Forces and potentials from energy bounds for ¹Σg⁺, ³Σu⁺ and ¹Σu⁺ in Be₄¹⁴⁺ (line, R = 0.8 bohr)

Two electrons move in the continuum around fixed nuclei: Be(1), Be(2), Be(3) and Be(4) lie on a line in that order, with spacing R, where R = 0.8. In atomic units Ĥ = h₁ + h₂ + 1/r₁₂, with h = −∇²/2 − 4/r_Be(1) − 4/r_Be(2) − 4/r_Be(3) − 4/r_Be(4). Energies omit the nuclear repulsion, 3·16/0.8 + 2·16/1.6 + 16/2.4 ≈ 86.667. The point group is D∞h, of whose rotations about the z axis only multiples of 45° are used to sort the states. In each of the sectors ¹Σg⁺ (totally symmetric), ³Σu⁺ (transforming like z) and ¹Σu⁺, the levels are E₀ ≤ E₁ ≤ …, with each multiplet counted once. What does an enclosure of E₀ prove about the exact state?

Bounds are rounded outwards (lower ones and ρ down, upper ones up), and the factor 2λ + 2c − s is rounded up. Relative widths come from the printed numbers.

Certified lower bounds on the levels of h include −21.463 (1σg), −19.523 (1σu), −16.864 (2σg) and −15.874 (2σu). Their sums bound the levels of Ĥ, as the repulsion is positive. Bazley's projection, 1/r₁₂ ≥ (Q r₁₂ Q)⁻¹ with Q spanned by the pairs of 28 orbitals, restores part of it:

sector | some low configurations without repulsion | Bazley's E₀ ≥ | Bazley's E₁ ≥
¹Σg⁺ | (1σg)² −42.926, (1σu)² −39.046, 1σg 2σg −38.327 | −41.291 | −37.672
³Σu⁺ | 1σg 1σu −40.986, 1σg 2σu −37.337, 1σu 2σg −36.387 | −39.985 | −36.364
¹Σu⁺ | 1σg 1σu −40.986, 1σg 2σu −37.337, 1σu 2σg −36.387 | −39.099 | −36.162

A normalized ψ of K correlated Gaussians has λ = ⟨Ĥ⟩ and r = (Ĥ − λ)ψ. Even with half its kinetic energy, h is certified to stay above −35. So with T the electrons' kinetic energy and any s > 0, Ĥ + c ≥ (T + s)/2 for c = 70 + s/2. Given ρ ≤ E₁ and μ ≥ ⟨r|(Ĥ + c)⁻¹|r⟩, the weighted Temple inequality bounds λ − E₀ by ε = μ(ρ + c)/(ρ − λ). Where Bazley's bound on E₀ is closer, ε is the distance to that. The part χ of ψ orthogonal to the exact state lies above ρ and has ⟨χ|Ĥ − E₀|χ⟩ ≤ ε, so ‖χ‖² ≤ b = ε/(ρ − λ) and ⟨χ|T|χ⟩ ≤ τ = 2ε + (2λ + 2c − s)b. By hydrogen's inequality ⟨χ|1/r|χ⟩ ≤ ‖χ‖‖∇χ‖, its 1/r₁₂ is at most √(bτ), and its Σ1/r over both electrons twice that. For an operator A ≥ 0, √⟨A⟩ obeys the triangle inequality, so the exact mean lies between the two values (√⟨ψ|A|ψ⟩ ± √⟨χ|A|χ⟩)², once the larger is divided by 1 − b. Each step is rounded outwards, with μ covering the rounding of λ, and each ± has one more unit in its last digit for the rounding of the root before it.

¹Σg⁺ has ρ = −37.68, s = 10 and c = 75. Some smaller bases give:

K | λ | μ | ε | b | τ | √(T in ψ) ± √τ | exact T
32 | −41.168 | 0.0225 | 0.123 | 0.0353 | 2.29 | 3.79 ± 1.53 | [5, 30]
64 | −41.1764 | 0.00273 | 0.0292 | 0.00836 | 0.541 | 3.794 ± 0.737 | [9, 21]
128 | −41.17732 | 0.000222 | 0.00237 | 0.000678 | 0.0439 | 3.794 ± 0.211 | [12.8, 16.1]

At K = 256 (45 s), λ = −41.177393 and μ = 1.97×10⁻⁵. Rounding up, ε = 0.000211, b = 0.000211/3.497393 = 6.04×10⁻⁵, τ = 2·0.000211 + 57.65·6.04×10⁻⁵ = 0.00391 and √(bτ) = 0.000486.

A | mean in ψ | its root ± √(bound in χ) | exact mean | relative width
T | 14.39324 | 3.7938 ± 0.0627 | [13.92, 14.88] | 6.7%
1/r₁₂ | 1.56444 | 1.2508 ± 0.0222 | [1.50, 1.63] | 8.3%
Σ1/r_Be(1) | 2.05164 | 1.4324 ± 0.0313 | [1.96, 2.15] | 9.3%
Σ1/r_Be(2) | 5.09024 | 2.2562 ± 0.0313 | [4.95, 5.24] | 5.7%

³Σu⁺ has ρ = −36.37, s = 10 and c = 75. Some smaller bases give:

K | λ | μ | ε | b | τ | √(T in ψ) ± √τ | exact T
32 | −39.956 | 0.0162 | 0.029 | 0.00809 | 0.545 | 4.045 ± 0.740 | [10, 24]
64 | −39.9620 | 0.00195 | 0.0210 | 0.00585 | 0.394 | 4.045 ± 0.629 | [11, 22]
128 | −39.96265 | 0.000163 | 0.00176 | 0.000490 | 0.0330 | 4.045 ± 0.183 | [14.9, 17.9]

At K = 256 (52 s), λ = −39.962703 and μ = 1.79×10⁻⁵. Rounding up, ε = 0.000193, b = 0.000193/3.592703 = 5.38×10⁻⁵, τ = 2·0.000193 + 60.08·5.38×10⁻⁵ = 0.00362 and √(bτ) = 0.000442.

A | mean in ψ | its root ± √(bound in χ) | exact mean | relative width
T | 16.36567 | 4.0455 ± 0.0603 | [15.88, 16.86] | 6.0%
1/r₁₂ | 0.98746 | 0.9937 ± 0.0212 | [0.945, 1.031] | 8.7%
Σ1/r_Be(1) | 2.36302 | 1.5372 ± 0.0299 | [2.27, 2.46] | 8.0%
Σ1/r_Be(2) | 4.80146 | 2.1912 ± 0.0299 | [4.67, 4.94] | 5.6%

¹Σu⁺ has ρ = −36.17, s = 10 and c = 75. Some smaller bases give:

K | λ | μ | ε | b | τ | √(T in ψ) ± √τ | exact T
32 | −38.910 | 0.0281 | 0.189 | 0.0690 | 4.67 | 3.89 ± 2.18 | [2, 40]
64 | −38.9200 | 0.00361 | 0.0510 | 0.0186 | 1.26 | 3.89 ± 1.14 | [7, 26]
128 | −38.92134 | 0.000313 | 0.00442 | 0.00161 | 0.109 | 3.892 ± 0.332 | [12.6, 17.9]

At K = 256 (49 s), λ = −38.921448 and μ = 2.79×10⁻⁵. Rounding up, ε = 0.000394, b = 0.000394/2.751448 = 0.000144, τ = 2·0.000394 + 62.16·0.000144 = 0.00974 and √(bτ) = 0.00119.

A | mean in ψ | its root ± √(bound in χ) | exact mean | relative width
T | 15.14836 | 3.8921 ± 0.0988 | [14.3, 16.0] | 11%
1/r₁₂ | 1.81188 | 1.3461 ± 0.0346 | [1.72, 1.91] | 10%
Σ1/r_Be(1) | 2.52309 | 1.5884 ± 0.0489 | [2.37, 2.69] | 13%
Σ1/r_Be(2) | 4.46212 | 2.1124 ± 0.0489 | [4.25, 4.68] | 9.6%

The total energy E is E₀ ∈ [λ − ε, λ] plus the centres' own [86.6666, 86.6667]. The virial theorem gives the force on a uniform stretch, −R dE/dR = E + ⟨T⟩:

state | E | E + ⟨T⟩ | dE/dR | the frame tends to
¹Σg⁺ | [45.4889, 45.4894] | [59.4089, 60.3694] | [−75.5, −74.2] | expand
³Σu⁺ | [46.7037, 46.7040] | [62.5837, 63.5640] | [−79.5, −78.2] | expand
¹Σu⁺ | [47.7447, 47.7453] | [62.0447, 63.7453] | [−79.7, −77.5] | expand

The exact means are ordered (with chains of overlapping ones in braces) as follows.
T: {¹Σg⁺, ¹Σu⁺, ³Σu⁺}, where ¹Σg⁺ lies below ³Σu⁺
1/r₁₂: ³Σu⁺ < ¹Σg⁺ < ¹Σu⁺
Σ1/r_Be(1): ¹Σg⁺ < {³Σu⁺, ¹Σu⁺}
Σ1/r_Be(2): {¹Σu⁺, ³Σu⁺} < ¹Σg⁺